Local-energy lower bounds in the ¹Pᵉ sector of (p̄, p̄, ⁷Li)

Particles 1 and 2 are antiprotons of mass 1, and 3 is a ⁷Li nucleus of mass 6.963, idealized as nonrelativistic point charges in continuous space. With ħ, e and the antiproton's mass set to 1,
H = p₁²/2 + p₂²/2 + p₃²/13.926 − 3/r₁ − 3/r₂ + 1/r₁₂,
where r₁ and r₂ are measured from particle 3 and p₃ = −p₁ − p₂.
The ¹Pᵉ sector has L = 1, even parity and symmetry in the positions of 1 and 2. It has no s orbitals, so its continuum starts at E∞ = −0.98372158…, the 2p energy of (p̄, ⁷Li), whose reduced mass is about 0.8744. Bound the bottom E₁ of its spectrum from below without knowing any higher level, with gaps relative to the binding energy B = E∞ − E₁.

Bounds and the final range are rounded outwards (lower ends down, upper ends up). Gaps come from the printed numbers.

Barta's inequality. Every function of the sector with L_z = 1 is A times a function of r₁, r₂, r₁₂, with wⱼ = xⱼ + iyⱼ and A = w₁z₂ − z₁w₂. Exchange symmetry forces a node on r₁ = r₂. Take φ = N exp(−S) with N = A(r₂² − r₁²), which needn't be normalizable. Writing ψ = φf gives ⟨H⟩ = ∫ |φ|² Σᵢ|∇ᵢf|²/(2mᵢ) + ⟨Hφ/φ⟩, so E₁ is at least the infimum of the local energy Hφ/φ = V + Σᵢ(ΔᵢS − |∇ᵢS|² + 2∇ᵢS·∇ᵢN/N)/(2mᵢ), as the kinetic energy annihilates N. The poles of the potential V cancel if S's slope in each distance is exactly that pair's reduced mass times its attraction, divided by 1 plus the order of N's zero where that pair meets, here (6963/7963) × 3/2 and −0.5 × 1/3. That gives S₀ ≈ 1.31163r₁ + 1.31163r₂ − (1/6)r₁₂ and, with θᵢ the angle at particle i,
Hφ/φ ≈ −1.995 + 0.219 cos θ₁ + 0.219 cos θ₂ − 0.247 cos θ₃ + (3 + 0.376742 cos θ₃)/(r₁ + r₂),
whose last term is positive and vanishes far out. The rest is least on a straight line, since a stationary triangle would need all three cosines' coefficients to share a strict sign. With particle 1, 2 or 3 in the middle it is −2.242, −2.242 or −1.310, so E₁ ≥ −2.25. Dropping the repulsion and p₃² gives −1.625, which is better. From above, 142 Hylleraas terms give E₁ ≤ −1.225004, which sets the scale B ≈ 0.2413.

Cubic corrections. Take S = S₀ + P/(ℓ² + r₁² + r₂²) with ℓ = 10, where the cubic P leaves those slopes unchanged wherever two particles meet. Hφ/φ is concave in P, so the best P solves a convex problem. Its terms were dropped one at a time, always the one least missed on a sample of triangles. The table admits them in the reverse order, and gives the best bound so far:
term added | E₁ ≥ | gap/B
(r₁³ + r₂³) | −1.787 | 2.3
(r₁ + r₂)(r₁r₂ − r₁₂²) | −1.573 | 1.4
r₁₂² | −1.449 | 0.93
r₁₂³ | −1.36 | 0.56
[r₁r₂(r₁ + r₂ − r₁₂) + r₁₂(r₁² + r₂²)/2] | −1.349 | 0.51
(r₁² + r₂²) | −1.336 | 0.46
With all the terms, ℓ = 2 gives −1.44, ℓ = 5 gives −1.381 and ℓ = 30 gives −1.403.

Certificates. Clearing denominators turns Hφ/φ − E into a polynomial of degree 12, and its Bernstein coefficients are checked to be nonnegative on boxes of size and shape that cover all triangles, however large. With P's coefficients rounded, which can cost a little,
P = −0.87(r₁³ + r₂³) proves E₁ ≥ −1.787;
P = −0.53(r₁³ + r₂³) − 0.13(r₁ + r₂)(r₁r₂ − r₁₂²) proves E₁ ≥ −1.577;
P = 1.55r₁₂² − 0.848(r₁³ + r₂³) − 0.158r₁₂³ − 0.256(r₁ + r₂)(r₁r₂ − r₁₂²) proves E₁ ≥ −1.361. On a few triangles, the local energy of S₀ compares as follows with that for the last P, whose three parts use the unrounded slopes:
r₁, r₂, r₁₂ | Hφ/φ for S₀ | S's three slopes | V | terms linear in S | quadratic term | Hφ/φ
3, 6, 6 | −1.47 | 1.13, 0.746, 0.0346 | −1.333 | 1.185 | −1.113 | −1.261
3, 15, 12 | −2.05 | 1.25, 0.299, 0.0715 | −1.1167 | 1.0312 | −0.9288 | −1.0143
3, 15, 18 | −1.17 | 1.36, 0.313, 0.0373 | −1.144 | 1.068 | −1.114 | −1.190
9, 12, 15 | −1.55 | 0.851, 0.500, 0.145 | −0.52 | 0.24 | −0.71 | −0.99
12, 15, 3 | −2.12 | 0.816, 0.571, −0.0675 | −0.1167 | 0.0826 | −0.6554 | −0.6895
18, 24, 30 | −1.62 | 0.871, 0.469, 0.145 | −0.26 | 0.11 | −0.71 | −0.86

What holds the cubic bound down at ℓ = 10. The dual optimum (uncertified) is a distribution over the triangles where Hφ/φ is least, here with r₁ ≤ r₂. Each row merges nearby triangles and shows the heaviest:
weight | r₁, r₂, r₁₂
44% | 4.11, 4.12, 7.49
36% | 0.77, 4.44, 3.67 (flat)
11% | infinitely large, as 0.23 : 0.93 : 1.00
9% | infinitely large, as ≈ 0 : 1.00 : 1.00 (flat)
< 1% | all others

Higher degrees. Take S = S₀ + P/(ℓ² + r₁² + r₂²)ⁿ, with P of degree 2n + 1 and ℓ from a coarse scan:
n | coefficients | ℓ | E₁ ≥ | gap/B | seconds
1 | 6 | 10 | −1.336 | 0.46 | 0.5
2 | 23 | 10 | −1.23228 | 0.030 | 3
3 | 55 | 8 | −1.225867 | 0.0036 | 20
4 | 106 | 8 | −1.225111 | 4.4e-4 | 60
So −1.225111 ≤ E₁ ≤ −1.225004. The binding energy lies between 0.241282 and 0.241390.